The fifth electron miniband of a nonpolar ZnO/MgZnO superlattice with eight layers in 12.5 nm

At zero in-plane momentum, an electron's envelope u(z) has H = −(d/dz) p (d/dz) + V, with p = (38.1/m) meV nm² for a relative mass m. These model layers repeat without end:

layer | material | d (nm) | V (meV) | m
1 | Mg0.3Zn0.7O | 0.8 | 420 | 0.3
2 | ZnO | 2.5 | 0 | 0.24
3 | Mg0.3Zn0.7O | 0.5 | 420 | 0.3
4 | ZnO | 3 | 0 | 0.24
5 | Mg0.3Zn0.7O | 0.5 | 420 | 0.3
6 | ZnO | 2 | 0 | 0.24
7 | Mg0.3Zn0.7O | 1.2 | 420 | 0.3
8 | ZnO | 2 | 0 | 0.24

Enclose miniband 5 for all Bloch vectors, in meV.

All bounds are rounded outwards (lower ones down, upper ones up). Widths, gaps and percentages come from the printed bounds.

A free (Neumann) cut lets u jump, so it can only lower the levels. A hard (Dirichlet) one forces u = 0, and can only raise them. Neither leaves any dependence on the Bloch vector. Cutting all eight interfaces leaves boxes with levels V + p(jπ/d)², from j = 0 if free and j = 1 if hard. Here p ≈ 127.0, 158.75, 127.0, 158.75, 127.0, 158.75, 127.0, 158.75 and pπ²/d² ≈ 1958, 250.7, 5014, 174.1, 5014, 391.7, 870.4, 391.7. Rounded outwards, the free levels start 0, 0, 0, 0, 174, 250 and the hard ones 175, 251, 392, 392, 697, 1003.

Cutting through the middles of layers 1, 3, 5 and 7 leaves four wells.

between layers | lowest free levels ≥ | lowest hard levels ≤
1 and 3 | 63.9, 305.0 | 151.6, 610.3
3 and 5 | 45.5, 230.3, 624.5 | 122.1, 489.8, 1107.4
5 and 7 | 88.8, 404.5 | 194.8, 782.2
7 and 1 | 100.9, 405.7 | 177.8, 715.5

Sorted, these put miniband 5 in [230.3, 489.8] and miniband 6 above 305.0, which doesn't separate them.

Each level is certified by a count. A layer's solution with end values u and w gives ⟨H − E⟩ = a(u² + w²) − 2buw, where q = √(|E − V|/p), a = pq cot qd and b = pq/sin qd (hyperbolic if E < V). Adding these forms gives an exact Schur complement, a cyclic matrix in which neighbouring interfaces couple by −b (the last by +b if u is antiperiodic). So the levels below E number Σ ⌊qd/π⌋, over layers with E > V, plus that matrix's negative pivots (Wittrick–Williams).

By Floquet theory the bottom of miniband 5 is the fifth periodic level. At E = 300.8, with p and q unrounded in the later columns:

layer | E − V | q | qd | a | b
1 | −119.2 | 0.9688 | 0.775 | 189.332 | 143.904
2 | 300.8 | 1.3765 | 3.441 | 707.166 | −740.159
3 | −119.2 | 0.9688 | 0.484 | 273.563 | 244.332
4 | 300.8 | 1.3765 | 4.130 | 144.056 | −261.733
5 | −119.2 | 0.9688 | 0.484 | 273.563 | 244.332
6 | 300.8 | 1.3765 | 2.753 | −533.805 | 576.801
7 | −119.2 | 0.9688 | 1.163 | 149.704 | 85.282
8 | 300.8 | 1.3765 | 2.753 | −533.805 | 576.801

From the interface before layer 1, the diagonal is −344.473, 896.498, 980.729, 417.619, 417.619, −260.242, −384.101, −384.101 and the corner entry −576.801. These rounded entries have pivots −344, 957, 408, 271, 165, −622, 151, 0.64, of the same signs as the exact ones, so the count is 2 + 2 = 4 and the bottom is above 300.8.

The top of miniband 5 is the fifth antiperiodic level. At E = 312.4:

layer | E − V | q | qd | a | b
1 | −107.6 | 0.9205 | 0.736 | 186.457 | 145.262
2 | 312.4 | 1.4028 | 3.507 | 582.036 | −623.185
3 | −107.6 | 0.9205 | 0.460 | 271.685 | 245.250
4 | 312.4 | 1.4028 | 4.208 | 122.807 | −254.313
5 | −107.6 | 0.9205 | 0.460 | 271.685 | 245.250
6 | 312.4 | 1.4028 | 2.806 | −637.707 | 675.473
7 | −107.6 | 0.9205 | 1.105 | 145.735 | 87.026
8 | 312.4 | 1.4028 | 2.806 | −637.707 | 675.473

From the interface before layer 1, the diagonal is −451.250, 768.493, 853.721, 394.492, 394.492, −366.022, −491.972, −491.972 and the corner entry 675.473. These rounded entries have pivots −451, 815, 377, 235, 119, −870, 32.6, −12.8, of the same signs as the exact ones, so the count is 2 + 3 = 5 and the top is below 312.4.

Bisecting on the same count gives the levels for each choice of cut:

cut at | bottom ≥ | top ≤ | excess over the last row's width | time
every interface | 174 | 697 | 4444% | –
every barrier | 230.3 | 489.8 | 2155% | 2.1 s
middle of layer 1 only | 292.1 | 319.1 | 135% | 0.3 s on average
middle of layer 2 only | 164 | 375 | 1733% | –
middle of layer 3 only | 283.8 | 375.4 | 696% | –
middle of layer 4 only | 166 | 326 | 1290% | –
middle of layer 5 only | 268.6 | 341.9 | 537% | –
middle of layer 6 only | 163 | 403 | 1985% | –
middle of layer 7 only | 299.6 | 313.8 | 23% | –
middle of layer 8 only | 163 | 402 | 1976% | –
no cut | 300.81 | 312.32 | – | 0.3 s

The free cut in layer 5 loses about 32 at the bottom. Adding γu² just after it and subtracting γu² just before it changes nothing in the uncut crystal, but makes the bound 290.46 at γ = −88, 300.77 at γ = −180 and 242.25 at γ = −350 meV nm. These γ are chosen from the uncut crystal's edge state, as about half, once and twice its p(du/dz)/u ≈ −177 there.

With no cut, the bottom is also at most 300.82 and the top at least 312.31, so the width lies in [11.49, 11.51]. Miniband 4 ends in [163.85, 163.86], so the gap below lies in [136.95, 136.97]. Miniband 6 starts in [402.85, 402.86], so the gap above lies in [90.53, 90.55].